Three bosons in a triple well, in one dimension

Three bosons (ħ = m = 1) move in the continuum on the whole line, in the potential v(x) = −4 exp(−(x + 2.25)²) − 4 exp(−(x − 0.25)²) − 4 exp(−(x − 2.25)²). They have the Rydberg-dressed repulsion w(r) = 0.5/[1 + (r/2)⁶]. E is the lowest level, and E′ the second level.

Bounds, including those on v and orbital energies, are rounded outwards (lower ones down, upper ones up). Tabulated gaps come from the printed numbers.

Cutting the line at ±6 with Neumann conditions can only lower E, and v ≥ −0.001 outside. With one, two or three particles out there, their repulsion dropped and the rest bounded as below, the energy is at least −6.227 − 0.001 = −6.228, −3.310 − 2 × 0.001 = −3.312 or −3 × 0.001 = −0.003. So a lower bound for |x| < 6 holds on the whole line, up to −6.228.

Inside the cuts, orbitals 1 to 3 have energies of at least −3.310, −2.872, −2.698. Dropping w gives E ≥ −3 × 3.310 = −9.930.

A preliminary trial state gives E ≤ −8.93. Bazley's inequality w ≥ P[P(w + c)⁻¹P]⁻¹P − c holds for any projection P and shift c > 0. If P keeps the orbital products with energy under the cutoff −8.93 + 3c, all others stay at or above −8.93, and a finite matrix gives the bound. Projected singly, the pairs in the orbitals (1,1,1), even or odd under exchange, would trade means for harmonic means:
pair | number | ⟨w⟩ | 1/⟨1/(w + 0.15)⟩ − 0.15
(1,1) even | 3 | 0.422 | 0.365
First order is about −9.930 + 3 × 0.422 ≈ −8.664. The cutoff −8.48 keeps seven states and gives −8.991. The best trial state's main configurations in the first eight orbitals have these uncertified weights.
orbitals | energy | in that matrix's lowest state | in the best trial state
(1,1,2) | −2 × 3.310 − 2.872 = −9.492 | 0.6287 | 0.5915
(1,1,1) | −3 × 3.310 = −9.930 | 0.1590 | 0.2011
(1,1,3) | −2 × 3.310 − 2.698 = −9.318 | 0.1859 | 0.1740
(1,2,2) | −3.310 − 2 × 2.872 = −9.054 | 0.0214 | 0.0201
(1,2,3) | −3.310 − 2.872 − 2.698 = −8.880 | 0.0031 | 0.0065
(2,2,3) | −2 × 2.872 − 2.698 = −8.442 | left out | 0.0019
(2,2,2) | −3 × 2.872 = −8.616 | 0.0016 | 0.0013
all others | – | 0.0003 | 0.0036

Rayleigh–Ritz with walls at ±6 gives upper bounds, and gaps are relative to w's effect, 0.993.
c | cutoff | Neumann states | lower | upper | gap | time
0.15 | −8.48 | 7 | −8.991 | −8.929 | 6.2% | 30 ms
0.7 | −6.83 | 17 | −8.9414 | −8.9359 | 0.55% | 30 ms
1.5 | −4.43 | 63 | −8.9378 | −8.9366 | 0.12% | 40 ms
3 | 0.07 | 260 | −8.936935 | −8.936874 | 0.0061% | 60 ms
7 | 12.07 | 1252 | −8.9368926 | −8.9368871 | 0.00055% | 0.79 s
At the fixed cutoff 0.07, c = 0.15 gives −8.937418, c = 1.5 gives −8.936983, c = 3 gives −8.936935 and c = 3.3 gives only the omitted states' 0.07 − 3 × 3.3 = −9.83. Altogether −8.9368926 ≤ E ≤ −8.9368871. Even without w, the enclosures of the orbital energies would leave a gap of 2.0×10⁻⁶.

The same method encloses the other states.
state | bound without w (inside the cuts) | main orbitals and weight | lower | upper | minus E
second level | −9.492 | (1,1,1), 76% | −8.6488349 | −8.6488286 | [0.2880522, 0.2880640]
third level | −9.318 | (1,2,2), 82% | −8.4194494 | −8.4194416 | [0.5174377, 0.5174510]

Other repulsions give:
w | E | E′ − E
0.05/[1 + (r/2)⁶] | [−9.80358, −9.80357] | [0.38918, 0.38920]
0.125/[1 + (r/2)⁶] | [−9.61828, −9.61827] | [0.30709, 0.30712]
0.25/[1 + (r/2)⁶] | [−9.32807, −9.32805] | [0.18823, 0.18827]
0.75/[1 + (r/2)⁶] | [−8.66306, −8.66293] | [0.52171, 0.52195]